Bound states of a waveguide dead end with one lead

· · · · A · ·
↑ · B · C D ·
E F G · H I J
· K L M N O ·
· P · Q · · ·

The lettered columns are 2, 2, 2, 2, 1, 1 and 1 wide, and the rows, from the top, 1, 2, 2, 2 and 1 high. The arrow continues its row or column to infinity. With hard walls, bound the eigenvalues λₙ of −∇² below the continuum.

Bounds are rounded outwards (lower ones down, upper ones up). Gaps and binding energies come from the printed numbers.

The lead is 2 wide, so the continuum's edge is π²/4 = 2.467401. Cutting off the lead and separating these pieces, with Neumann conditions on all sides that aren't entirely wall, can only lower any level that lies below the edge:

piece | size | hard on | levels/π²
AC | 1×3 | left, top | too high: (1/2)² + (1/6)² = 5/18
B | 2×2 | left, right, top | too high: (1/2)² + (1/4)² = 5/16
D | 1×2 | right, top | too high: (1/2)² + (1/4)² = 5/16
EFG | 6×2 | left, right | (1/6)² + 0 = 1/36; (1/3)² + 0 = 1/9; too high: (1/2)² + 0 = 1/4
HIJ | 3×2 | left, right | (1/3)² + 0 = 1/9; too high: (1/3)² + (1/2)² = 13/36
KLMNO | 8×2 | left, right | (1/8)² + 0 = 1/64; (1/4)² + 0 = 1/16; (3/8)² + 0 = 9/64; too high: (1/2)² + 0 = 1/4
P, Q | 2×1 | left, right, bottom | too high: (1/2)² + (1/2)² = 1/2

With six values below 1/4, at most six levels lie there. Hard walls around FGKL (4×4, with 1/8) prove at least one.

Cut each lead off. A hard wall at the cut raises the levels. A Robin wall with the coefficient κ = √(t − ε), where t is that lead's threshold, can only lower any level that lies below the energy ε. With ε at the edge, finite elements (Lehmann–Goerisch from below, Ritz from above) bracket the count:

lead kept, in widths | Robin levels ≥ | hard levels ≤ | count | time
0 | 1.027, 1.869, 2.005, 2.238, 2.402, 2.780 | 1.036, 1.888, 2.170, 2.402, 2.533 | 4 to 5 | 0.5 s
1/2 | 1.031, 1.882, 2.104, 2.275, 2.402, 2.739 | 1.033, 1.886, 2.146, 2.382, 2.410, 2.893 | 5 | 0.5 s
3/2 | 1.031, 1.883, 2.125, 2.301, 2.402, 2.639 | 1.032, 1.885, 2.130, 2.322, 2.404, 2.777 | 5 | 0.5 s

Putting ε at each level gives the lower bounds below, and trial tails that decay at the rate κ give the upper ones. Binding is the edge minus the upper bound.

n | κ | lower | upper | binding/edge | gap/binding
1 | 1.197 | 1.03195 | 1.03197 | 58.2% | 0.0014%
2 | 0.7636 | 1.88395 | 1.88409 | 23.6% | 0.024%
3 | 0.5829 | 2.12724 | 2.12743 | 13.8% | 0.056%
4 | 0.3957 | 2.31069 | 2.31076 | 6.35% | 0.045%
5 | 0.253 | 2.40328 | 2.40336 | 2.60% | 0.12%

So exactly five levels lie below the edge. The maps give the trial probabilities in percent (uncertified), with the sign of ψ, or ± where both signs matter.

n = 1, with under 1% in the lead:
 ·  ·  ·  · <1  ·  ·
 ·  ·  1  · <1 <1  ·
 1 24 24  · <1 <1 <1
 · 24 25  1 <1 <1  ·
 · <1  · <1  ·  ·  ·

n = 2, with under 1% in the lead:
  ·   ·   ·   ·  <1   ·   ·
  ·   ·  <1   ·  +1  +1   ·
 −1  −3  <1   ·  +9 +15  +2
  ·  −1  +6 +33 +18  +7   ·
  ·  <1   ·  +3   ·   ·   ·

n = 3, with 5% in the lead:
  ·   ·   ·   ·  <1   ·   ·
  ·   ·  <1   ·  +2  +2   ·
+14 +15  ±2   ·  +9 +18  +3
  ·  ±2 −14  −9  +2  +2   ·
  ·  <1   ·  −1   ·   ·   ·

n = 4, with 16% in the lead (rounding makes the sum 102%):
  ·   ·   ·   ·  <1   ·   ·
  ·   ·  −1   ·  −2  −2   ·
+25  +8  −5   ·  −5 −10  −2
  ·  ±1  ±2 +19  +2  <1   ·
  ·  <1   ·  +2   ·   ·   ·

n = 5, with 1% in the lead:
  ·   ·   ·   ·  <1   ·   ·
  ·   · +11   ·  <1  <1   ·
 <1  ±5 +38   ·  <1  <1  <1
  · −36  ±6  <1  <1  <1   ·
  ·  −3   ·  <1   ·   ·   ·